A vacancy with 15 nuclei, in a field

An electron spin 1/2 has H = 2000 Sᶻ + Σ A S·I (model values, MHz) with 6 × ¹¹B (I = 3/2, A = 60), 3 × ¹¹B (I = 3/2, A = 40), 3 × ¹¹B (I = 3/2, A = 20) and 3 × ¹⁴N (I = 1, A = −4). Bound the lowest energy E at M = Sᶻ + Σ Iᶻ = −31/2, 1/2 and 21/2.

Bounds are rounded outwards (lower ones down, upper ones up), and the pieces' minima and the coefficients in Hψ/ψ are rounded down. Gains and percentages come from the printed bounds.

A star of bonds has no sign problem, so by Perron–Frobenius each group's total spin K is maximal in the lowest state, K = (9, 9/2, 9/2, 3). Give each a piece A S·K + βSᶻ − μm, with m = Sᶻ + Kᶻ. These sum to H − μM if Σβ = 2000 + 3μ, and then E ≥ μM + the sum of their minima. Their lower Breit–Rabi levels are −A/4 − μm − ½√(A²(K+½)² + 2Aβm + β²), or AK/2 ± β/2 − μm in the stretched states m = ±(K+½). With μ = 0, β = (1096, 598, 306, 0) gives E ≥ −828.025 − 393.720 − 200.318 − 6.000 = −1428.063 at every M.

Barta's bound is E ≥ min Hψ/ψ for any ψ > 0, with the off-diagonal elements made negative. View a group as 2K qubits with n up, and take ψ = Π zⁿ. To the diagonal energy, flip-flops add −Σ|A|z(2K − n)/2 with the electron up, and −Σ|A|n/(2z) with it down.

M = −31/2. The basis state Sᶻ = −1/2, Kᶻ = (−3, −9/2, −9/2, −3) gives E ≤ −(2000 − 60×3 − 40×9/2 − 20×9/2 + 4×3)/2 = −781. With μ = −33 the minima are:
  A = 60, β = 1425, at m = −7/2: −15 − 115.5 − ½√(570² − 598500 + 1425²) ≥ −793.265
  A = 40, β = 424, at m = −5 (stretched): 90 − 212 − 165 ≥ −287.000
  A = 20, β = 96, at m = −4: −5 − 132 − ½√(100² − 15360 + 96²) ≥ −168.049
  A = −4, β = −44, at m = −7/2 (stretched): −6 + 22 − 115.5 ≥ −99.500
So E ≥ −793.265 − 287.000 − 168.049 − 99.500 + 511.5 = −836.314. With z = (2.34, 0.876, 0.305, 0.0446), Hψ/ψ is at least:
  electron up, Σn = 5: −848.266 + 100.2n₁ + 37.52n₂ + 13.05n₃ − 1.911n₄, least at (0, 0, 0, 5): −857.821
  electron down, Σn = 6: −601 − 42.821n₁ − 42.832n₂ − 42.787n₃ − 42.844n₄, least at (0, 0, 0, 6): −858.064
So E ≥ −858.064 by Barta. Diagonalizing 140 states certifies [−833.931, −833.930], with ⟨Kᶻ⟩ ≈ (−3.56, −4.03, −4.45, −3.00).

M = 1/2. The basis state Sᶻ = −1/2, Kᶻ = (9, −1/2, −9/2, −3) gives E ≤ −(2000 + 60×9 − 40×1/2 − 20×9/2 + 4×3)/2 = −1221. With μ = −19.9 the minima are:
  A = 60, β = 984, at m = 15/2: −15 + 149.25 − ½√(570² + 885600 + 984²) ≥ −603.781
  A = 40, β = 826, at m = 0: −10 − ½√(200² + 826²) ≥ −434.935
  A = 20, β = 161, at m = −4: −5 − 79.6 − ½√(100² − 25760 + 161²) ≥ −135.001
  A = −4, β = −30.7, at m = −7/2 (stretched): −6 + 15.35 − 69.65 ≥ −60.300
So E ≥ −603.781 − 434.935 − 135.001 − 60.300 − 9.95 = −1243.967. With z = (3.6, 4.1, 1, 1), Hψ/ψ is at least:
  electron up, Σn = 21: −2183 + 138n₁ + 102n₂ + 20n₃, least at (0, 6, 9, 6): −1391
  electron down, Σn = 22: −601 − 38.334n₁ − 24.879n₂ − 20n₃, least at (18, 4, 0, 0): −1390.528
So E ≥ −1391 by Barta. Diagonalizing 1356 states certifies [−1238.20, −1238.19], with ⟨Kᶻ⟩ ≈ (7.98, 0.41, −4.41, −3.00).

M = 21/2. The basis state Sᶻ = −1/2, Kᶻ = (9, 9/2, 1/2, −3) gives E ≤ −(2000 + 60×9 + 40×9/2 + 20×1/2 + 4×3)/2 = −1371. With μ = −10 the minima are:
  A = 60, β = 924, at m = 17/2: −15 + 85 − ½√(570² + 942480 + 924²) ≥ −658.210
  A = 40, β = 511, at m = 4: −10 + 40 − ½√(200² + 163520 + 511²) ≥ −310.823
  A = 20, β = 555, at m = 0: −5 − ½√(100² + 555²) ≥ −286.969
  A = −4, β = −20, at m = −7/2 (stretched): −6 + 10 − 35 ≥ −31.000
So E ≥ −658.210 − 310.823 − 286.969 − 31.000 − 105 = −1392.002. With z = (7.66, 12, 25, 1), Hψ/ψ is at least:
  electron up, Σn = 31: −7957.4 + 259.8n₁ + 260n₂ + 260n₃, least at (18, 7, 0, 6): −1461
  electron down, Σn = 32: −601 − 33.917n₁ − 21.667n₂ − 10.4n₃, least at (18, 9, 5, 0): −1458.509
So E ≥ −1461 by Barta. Diagonalizing 585 states certifies [−1379.814, −1379.813], with ⟨Kᶻ⟩ ≈ (8.96, 4.47, 0.57, −3.00).

Each bound's distance from the upper end of E's enclosure, relative to that end's gain below the basis state. The last two bounds optimize a log ψ that is quadratic in the n's:
M | gain | pieces | Barta | quadratic, lower | quadratic, upper
−31/2 | 52.93 | 4.5% | 46% | −833.946 (0.030%) | −833.930 (<0.01%)
1/2 | 17.19 | 34% | 889% | −1246.08 (46%) | −1238.07 (0.70%)
21/2 | 8.813 | 138% | 921% | −1386.52 (76%) | −1379.791 (0.25%)